Two-electron density-matrix bounds for isoxazole (C₃H₃NO) with C3–H3 at 1.6 Å, (8e, 8o)

The model geometry is planar Cs, with these bond lengths in Å: C1–C2 1.41; C1–C3 1.36; C2–N 1.30; N–O 1.35; C3–O 1.33; C1–H1 1.07; C2–H2 1.07; C3–H3 1.07. Angles: C3–C1–C2 103°, N–C2–C1 111°, H1–C1–C2 128°, H2–C2–C1 129°, H3–C3–C1 133°. From there C3–H3 is set to 1.6 Å, the pieces moving rigidly. H is the Coulomb Hamiltonian of 8 electrons in the 8 natural orbitals of a ¹A′ CASSCF/6-31G solution, with 14 inner orbitals (12 a′, 2 a″) kept full. This finite model is defined by its integrals in double precision, and its lower bounds say nothing about the continuum.

Orbitals (Cs labels; main atomic weights):
1 (a′): σ(C3–O); O 2p 63%, C3 2p 21%
2 (a″): π(N–O, C3–O); O 2p 83%
3 (a′): σ(N–O); O 2p 53%, N 2p 34%
4 (a′): σ(C3–H3); H3 1s 44%, C3 2p 40%
5 (a′): σ*(C3–H3); H3 1s 54%, C3 2p 26%
6 (a′): σ*(N–O); N 2p 44%, O 2p 29%
7 (a″): π*(C–N, N–O, C–O, C–C); C3 2p 29%, N 2p 16%, O 2p 12%, non-valence 31%
8 (a′): σ*(C3–O); C3 2p 41%, O 2p 21%, non-valence 12%

The determinant Φ with occupations |22220000⟩ lies at −244.3636 hartree. E is H's lowest singlet eigenvalue, in millihartree (mEh) from there, and −E will be called the correlation energy. How closely does each positivity condition bound E, and what does it forbid?

Energy bounds are rounded outwards (lower ones down, upper ones up). The gaps and percentages that follow come from the printed numbers, and are rounded down where marked ≥.

⟨H⟩ is linear in the one- and two-electron density matrices (the moments), so its minimum under conditions that every state obeys is a lower bound, here certified in interval arithmetic. The minimizing moments are called the optimum. With annihilators a, occupations n = a†a and their total N, ⟨B†B⟩ ≥ 0 for any linear combination B of monomials aa (D), a†a† (Q) or a†a (G). For aaa (T1) or a†aa (T2), the three-electron terms cancel in ⟨B†B + BB†⟩ ≥ 0. The moments are spin-invariant, and obey the sum rules ⟨X(N − 8)⟩ = ⟨XS_z⟩ = 0 for X = 1 or a†a. So the 8 electrons form 10 singlet and 18 triplet pairs, as do the 8 holes. The 616 distinct moments fill blocks of these sizes.
operators | A′ | A″
D, Q, spin 0 | 24 | 12
D, Q, spin 1 | 16 | 12
G, spin 0 | 40 | 24
G, spin 1 | 40 | 24
T1, spin 1/2 | 94 | 74
T1, spin 3/2 | 26 | 30
T2, spin 1/2 | 288 | 224
T2, spin 3/2 | 120 | 104

H couples Φ by V = 170 mEh to a function with occupations |22202000⟩ that lies Δ = 790 above it, so those two alone reach about Δ/2 − √(V² + Δ²/4) = −35. Full CI (924 ¹A′ functions) gives a state Ψ with the leading weights |22220000⟩ 0.919, |22202000⟩ 0.038, |22020200⟩ 0.0075, |21120110⟩ 0.0069, |20220020⟩ 0.0065, |11220011⟩ 0.0063 and occupations 1.976, 1.969, 1.969, 1.918, 0.082, 0.031, 0.031, 0.025. Ψ proves E ≤ −143.052 and is numerically exact, so a lower bound's gap to that is its own slack. Among cheaper upper bounds, CISD (87 functions) gives −133.5, CISDT (299 functions) gives −133.9 and CISDTQ (625 functions) gives −142.77.

In the ladder, Pauli caps each spin orbital at one electron. An eigenvalue is the least value of a condition's mean square over B with coefficients of norm 1, and the last column has those below −10⁻⁵ of the next two conditions, at each optimum.
conditions | E ≥ | gap | gap over −E | seconds | eigenvalues
D | −4587 | 4443.948 | 3107% | 0.1 | Q −3.0, G −12
D+Pauli | −3489 | 3345.948 | 2339% | 0.2 | Q −1.0, G −6.0
DQ | −941 | 797.948 | 558% | 0.2 | G −2.2, T1 −0.48
DG | −155.08 | 12.028 | 8.4% | 0.2 | Q −0.035, T1 −0.030
DQG | −150.96 | 7.908 | 5.5% | 0.3 | T1 −0.0054, T2 −0.0091
DQG+T1 | −146.01 | 2.958 | 2.1% | 0.8 | T2 −0.0016
DQG+T2 | −143.509 | 0.457 | 0.32% | 4.6 | –
DQG+T1+T2 | −143.508 | 0.456 | 0.32% | 5.5 | –

D alone lets orbital 4 [σ(C3–H3)] hold 3.75 electrons, and Pauli closes 25% of the D gap.

The D+Pauli optimum violates Q, for example on orbital 4 [σ(C3–H3)]. For B = a†₄↑a†₄↓, B†B = (1−n₄↑)(1−n₄↓) = 1 − n₄↑ − n₄↓ + n₄↑n₄↓ has the mean 0.040 in Ψ, but −0.948 in that optimum. In all, Q closes 76% of the D+Pauli gap. Imposing this inequality alone gives E ≥ −3200, or 11% of the gain from Q.

The DQ optimum violates G, for example on orbitals 4 [σ(C3–H3)], 5 [σ*(C3–H3)] and 6 [σ*(N–O)]. Take B₁ = a†₄↑a₆↓ and B₂ = a†₅↑a₆↓.
rounded mean of | Ψ | DQ
B₁†B₁ = (1−n₄↑)n₆↓ = n₆↓ − n₄↑n₆↓ | 0.001 | 0.055
B₂†B₂ = (1−n₅↑)n₆↓ = n₆↓ − n₅↑n₆↓ | 0.015 | 0.031
B₁†B₂ = −n₆↓a†₅↑a₄↑ | 0.000 | −0.223
In the last column the cross term's size exceeds the Cauchy–Schwarz limit √(0.055×0.031) = 0.041. For B = B₁ + B₂, ⟨B†B⟩ = 0.055 + 0.031 − 2×0.223 = −0.360, against 0.016 in Ψ. In all, G closes 99.0% of the DQ gap. Imposing this 2×2 block alone gains next to nothing. All of G on these 3 orbitals gives E ≥ −936, or 0.6% of the gain from G.

The DG optimum violates Q, for example on orbitals 3 [σ(N–O)], 4 [σ(C3–H3)] and 5 [σ*(C3–H3)]. Take B₁ = a†₃↑a†₃↓ and B₂ = a†₄↑a†₅↓.
rounded mean of | Ψ | DG
B₁†B₁ = (1−n₃↑)(1−n₃↓) = 1 − n₃↑ − n₃↓ + n₃↑n₃↓ | 0.009 | 0.009
B₂†B₂ = (1−n₄↑)(1−n₅↓) = 1 − n₄↑ − n₅↓ + n₄↑n₅↓ | 0.001 | 0.000
B₁†B₂ = a₃↓a₃↑a†₄↑a†₅↓ = a†₄↑a†₅↓a₃↓a₃↑ | 0.000 | −0.010
In the last column B₂ has a mean square of about zero, which by Cauchy–Schwarz leaves no room for such a cross term. For B = B₁ + B₂, ⟨B†B⟩ = 0.009 + 0.000 − 2×0.010 = −0.011, against 0.010 in Ψ. In all, Q closes 34% of the DG gap. Imposing this 2×2 block alone gives E ≥ −155.02, or 1.5% of the gain from Q. All of Q on these 3 orbitals gives E ≥ −154.95, or 3.2% of that gain.

The DQG optimum violates T1, for example on orbitals 4 [σ(C3–H3)], 5 [σ*(C3–H3)] and 8 [σ*(C3–O)]. For B = a₈↑a₅↑a₄↓ (braces are anticommutators), {B†, B} = n₄↓n₅↑n₈↑ + (1−n₄↓)(1−n₅↑)(1−n₈↑) = 1 − n₄↓ − n₅↑ − n₈↑ + n₄↓n₅↑ + n₄↓n₈↑ + n₅↑n₈↑ has the mean 0.0008 in Ψ, but −0.0009 in that optimum. In all, T1 closes 63% of the DQG gap. Imposing this inequality alone gives E ≥ −150.94, or 0.4% of the gain from T1. All of T1 on these 3 orbitals gives E ≥ −150.91, or 1.0% of that gain.

The DQG optimum violates T2, for example on orbitals 1 [σ(C3–O)], 4 [σ(C3–H3)], 5 [σ*(C3–H3)] and 8 [σ*(C3–O)]. Take B₁ = a†₁↓a₅↑a₄↑ and B₂ = a†₅↓a₈↑a₅↑.
rounded mean of | Ψ | DQG
{B₁†, B₁} = (1−n₁↓)n₄↑n₅↑ + n₁↓(1−n₄↑)(1−n₅↑) = n₁↓ − n₁↓n₄↑ − n₁↓n₅↑ + n₄↑n₅↑ | 0.0011 | −0.0002
{B₂†, B₂} = n₅↑(1−n₅↓)n₈↑ + (1−n₅↑)n₅↓(1−n₈↑) | 0.0006 | −0.0003
{B₁†, B₂} = −[n₅↑ + (1−n₅↑)]a†₄↑a†₅↓a₈↑a₁↓ = −a†₄↑a†₅↓a₈↑a₁↓ | 0.0002 | 0.0010
The last column's −0.0003 for B₂ is already impossible, and the cross term makes it worse. For B = B₁ − B₂, ⟨B†B + BB†⟩ = −0.0002 − 0.0003 − 2×0.0010 = −0.0025, against 0.0013 in Ψ. In all, T2 closes 94% of the DQG gap. Imposing this 2×2 block alone gives E ≥ −150.92, or 0.5% of the gain from T2. All of T2 on these 4 orbitals gives E ≥ −150.57, or 5.2% of that gain.

The DQG+T1 optimum violates T2, for example on orbitals 1 [σ(C3–O)], 2 [π(N–O, C3–O)], 3 [σ(N–O)], 4 [σ(C3–H3)], 5 [σ*(C3–H3)] and 7 [π*(C–N, N–O, C–O, C–C)]. Take B₁ = a†₅↓a₇↑a₄↑, B₂ = a†₃↓a₃↑a₂↑, B₃ = a†₁↓a₂↑a₁↑ and B₄ = a†₇↓a₇↑a₂↑, with {B₁†, B₂} = {B₁†, B₃} = 0.
rounded mean of | Ψ | DQG+T1
{B₁†, B₁} = n₄↑(1−n₅↓)n₇↑ + (1−n₄↑)n₅↓(1−n₇↑) = n₅↓ − n₄↑n₅↓ + n₄↑n₇↑ − n₅↓n₇↑ | 0.053626 | 0.053502
{B₂†, B₂} = n₂↑n₃↑(1−n₃↓) + (1−n₂↑)(1−n₃↑)n₃↓ | 0.005532 | 0.005331
{B₃†, B₃} = n₁↑(1−n₁↓)n₂↑ + (1−n₁↑)n₁↓(1−n₂↑) | 0.005003 | 0.004949
{B₄†, B₄} = n₂↑n₇↑(1−n₇↓) + (1−n₂↑)(1−n₇↑)n₇↓ | 0.000893 | 0.000965
{B₁†, B₄} = −[n₇↑ + (1−n₇↑)]a†₄↑a†₇↓a₅↓a₂↑ = −a†₄↑a†₇↓a₅↓a₂↑ | −0.001596 | −0.002274
{B₂†, B₃} = −[n₂↑ + (1−n₂↑)]a†₁↓a†₃↑a₃↓a₁↑ = −a†₁↓a†₃↑a₃↓a₁↑ | 0.001467 | 0.001751
{B₂†, B₄} = [n₂↑ + (1−n₂↑)]a†₃↑a†₇↓a₇↑a₃↓ = a†₃↑a†₇↓a₇↑a₃↓ | 0.000982 | 0.001264
{B₃†, B₄} = −[n₂↑ + (1−n₂↑)]a†₁↑a†₇↓a₇↑a₁↓ = −a†₁↑a†₇↓a₇↑a₁↓ | −0.000980 | −0.001192
For B = B₁ − 7B₂ + 7B₃ + 19B₄, the last column gives ⟨B†B + BB†⟩ = 0.053502 + 49×0.005331 + 49×0.004949 + 361×0.000965 − 38×0.002274 − 98×0.001751 − 266×0.001264 − 266×0.001192 = −0.005719, against 0.165908 in Ψ. In all, T2 closes 85% of the DQG+T1 gap. Imposing this 4×4 block alone gains next to nothing. All of T2 on these 6 orbitals gives E ≥ −145.99, or 0.8% of the gain from T2.

The optima's moments, here and above, are uncertified. In this selection, n with no arrow counts both spins, and S is an orbital's spin.
rounded mean of | Ψ | DQG+T1+T2 | DQG+T1 | DQG | DQ
n₁ | 1.976 | 1.976 | 1.975 | 1.973 | 1.406
n₂ | 1.969 | 1.968 | 1.967 | 1.965 | 1.510
n₃ | 1.969 | 1.969 | 1.967 | 1.965 | 1.264
n₄ | 1.918 | 1.918 | 1.917 | 1.916 | 1.054
n₅ | 0.082 | 0.082 | 0.084 | 0.084 | 0.953
n₆ | 0.031 | 0.031 | 0.033 | 0.035 | 0.760
n₇ | 0.031 | 0.031 | 0.033 | 0.034 | 0.474
n₈ | 0.025 | 0.025 | 0.026 | 0.028 | 0.579
a†₅↑a†₅↓a₄↓a₄↑ | −0.194 | −0.194 | −0.195 | −0.195 | −0.009
a†₆↑a†₆↓a₃↓a₃↑ | −0.089 | −0.090 | −0.091 | −0.097 | −0.042
a†₇↑a†₇↓a₂↓a₂↑ | −0.084 | −0.084 | −0.087 | −0.090 | −0.237
S₂·S₇ | −0.010 | −0.010 | −0.011 | −0.011 | −0.104
S₃·S₆ | −0.007 | −0.007 | −0.007 | −0.007 | −0.047

So −143.508 ≤ E ≤ −143.052. CISD provably holds at least 133.5/150.96 ≥ 88.4% of the correlation energy by DQG, and 133.5/143.508 ≥ 93.0% by DQG+T1+T2.